Ground-space overlaps and the gap of a qutrit chain with a matrix-product ground state

On an infinite chain with the states |0⟩, |1⟩, |2⟩, Ω has amplitudes ⋯A(s₁)A(s₂)⋯, where
A(0) = [[1,3], [1,1]]
A(1) = [[2,2], [0,1]]
A(2) = [[1,1], [1,−1]]
In H = Σhᵢ, each h projects 2 adjacent sites on the kernel of their density matrix in Ω. Bound the bulk gap Δ.

All bounds are rounded outwards (lower ones down, upper ones up). Percentages come from the printed bounds.

The entries of A(s₁)A(s₂) give the 2-site states that occur in Ω:
(1,1): 4|00⟩ + 2|01⟩ + 4|02⟩ + 4|10⟩ + 4|11⟩ + 4|12⟩ + 2|20⟩ + 2|21⟩ + 2|22⟩
(1,2): 6|00⟩ + 5|01⟩ − 2|02⟩ + 8|10⟩ + 6|11⟩ + 4|20⟩ + 3|21⟩
(2,1): 2|00⟩ + 2|01⟩ + 2|02⟩ + |10⟩ + |12⟩ + 2|21⟩
(2,2): 4|00⟩ + 3|01⟩ + |10⟩ + |11⟩ − |12⟩ + 2|20⟩ + |21⟩ + 2|22⟩
They span 4 of 9 dimensions. Products of length 2 span all 2×2 matrices and 3 sites have exactly 4 zero-energy states. So on any longer stretch those differ only by their end indices, and Ω is the infinite chain's only one.

Lower bounds. Let εₘ be the least nonzero level of m consecutive terms with open ends. Terms more than 1 apart commute, so their products are ≥ 0, and ‖h‖ ≤ 1. Squaring the block and adding its translates, as Knabe did, then gives Δ ≥ (mεₘ − 1)/(m − 1), which no length below makes positive. A semidefinite program also finds a γ for which H² − γH splits into positive m-term pieces and positive distant products, so Δ ≥ γ.
m | largest matrix | εₘ ≥ | unknowns in the program | γ | seconds
2 | 27 | 0.1182 | 15 | fails (≈ −0.25) | 0.02
3 | 81 | 0.1165 | 276 | 0.210 | 0.1
4 | 243 | 0.1226 | 3003 | 0.22406 | 9
5 | 729 | 0.1227 | – | not run | 0.5

The transfer map E(X) = ΣA(s)XA(s)ᵀ is [[6,8,8,14], [2,2,4,4], [2,4,2,4], [2,0,0,3]] on X₁₁,X₁₂,X₂₁,X₂₂. From (x + 2)(x + 1)(x − 2)(x − 14) = 0 its top eigenvalue is λ = 14, with left eigenvector L = [[1,1], [1,2]] and right R = [[44,15], [15,8]]. The next in modulus is 2, so the correlation length is 0.514.

Inner products of n-site ground states are entries of Eⁿ:
E²: [[96,96,96,190], [32,36,32,64], [32,32,36,64], [18,16,16,37]]
E³: [[1340,1344,1344,2682], [456,456,464,912], [456,464,456,912], [246,240,240,491]]
E⁴: [[18780,18784,18784,37558], [6400,6416,6400,12800], [6400,6400,6416,12800], [3418,3408,3408,6837]]
They fix δ = ‖G_XY G_YZ − G_XYZ‖, where G projects on the zero-energy states of adjacent stretches X, Y, Z. Following Fannes, Nachtergaele and Werner, cover the chain by blocks XY of m terms, s = |X| = |Z| sites apart. Each is at least εₘ(1 − G), and those projectors add up to an operator with gap at least 1 − 2δ. Averaging over the s placements gives Δ ≥ (s/m)εₘ(1 − 2δ):
2+1+2 sites: δ ≤ 0.608, no bound
2+2+2 sites: δ ≤ 0.0905, Δ ≥ (2/3)·0.1165·0.819 ≥ 0.0636
3+2+3 sites: δ ≤ 0.0867, Δ ≥ (3/4)·0.1226·0.8266 ≥ 0.0760
3+3+3 sites: δ ≤ 0.00836, Δ ≥ (3/5)·0.1227·0.98328 ≥ 0.0723
Nachtergaele's martingale method instead sorts an excitation by the leftmost site Z at which it leaves the ground space. If YZ has n sites and m terms, X is infinite and δ√n < 1, then Δ ≥ εₘ(1 − δ√n)²/m:
∞+2+1 sites: δ ≤ 0.0896, δ√3 ≤ 0.156, Δ ≥ 0.1182·0.844²/2 ≥ 0.0420
∞+3+1 sites: δ ≤ 0.0243, δ√4 ≤ 0.049, Δ ≥ 0.1165·0.951²/3 ≥ 0.0351
∞+4+1 sites: δ ≤ 0.00227, δ√5 ≤ 0.006, Δ ≥ 0.1226·0.994²/4 ≥ 0.0302
∞+5+1 sites: δ ≤ 0.000491, δ√6 ≤ 0.002, Δ ≥ 0.1227·0.998²/5 ≥ 0.0244

One site has density matrix [[626,505,332], [505,436,273], [332,273,198]]/1260. A single mode Σₓe^(ikx)(Oₓ − ⟨O⟩)Ω is orthogonal to Ω, so Δ is at most its energy f/S, where f and S are the Fourier sums over all x of ⟨O₀†HOₓ⟩ and of the connected Cₓ = ⟨O₀†Oₓ⟩. Cₓ and S come from unrounded values:
O | ⟨O⟩ | C₀, C₁, C₂ | f | k | S | Δ ≤
|0⟩⟨0| | 313/630 | 0.250, 0.0212, −0.00190 | 0.297 + 0.0791 cos k | π | 0.204 | 1.07
|0⟩⟨1| | 101/252 | 0.185, −0.00287, 0.000528 | 0.20480 + 0.026309 cos k | π | 0.19234 | 0.928
|0⟩⟨2| | 83/315 | 0.0877, −0.0143, 0.00331 | 0.09899 − 0.01939 cos k | π | 0.1233 | 0.961
|1⟩⟨0| | 101/252 | 0.336, −0.00287, 0.000528 | 0.330 + 0.00427 cos k | π | 0.343 | 0.950
|1⟩⟨1| | 109/315 | 0.226, −0.00953, 0.000249 | 0.2126 − 0.0007216 cos k | π | 0.2460 | 0.868
|1⟩⟨2| | 13/60 | 0.110, 0.0184, −0.00174 | 0.10603 + 0.046279 cos k | π | 0.069287 | 0.863
|2⟩⟨0| | 83/315 | 0.427, −0.0143, 0.00331 | 0.397 + 0.0120 cos k | π | 0.463 | 0.832
|2⟩⟨1| | 13/60 | 0.299, 0.0184, −0.00174 | 0.2954 + 0.03202 cos k | π/2 | 0.3025 | 0.977
|2⟩⟨2| | 11/70 | 649/4900, −3/700, 3/9800 | 0.1342 + 0.001470 cos k | π | 361/2548 | 0.937
Optimizing a plane wave of one tensor that replaces the A's on 1, 2, 3, 4, 5 sites (8, 24, 72, 216, 648 parameters, 2 s) gives Δ ≤ 0.248, 0.2256, 0.22470, 0.22462, 0.22461 at k = π.

So 0.22406 ≤ Δ ≤ 0.22461, a width of 0.24% of the upper bound. Overlapping blocks reach 34% of the upper bound, and the martingale method 19%.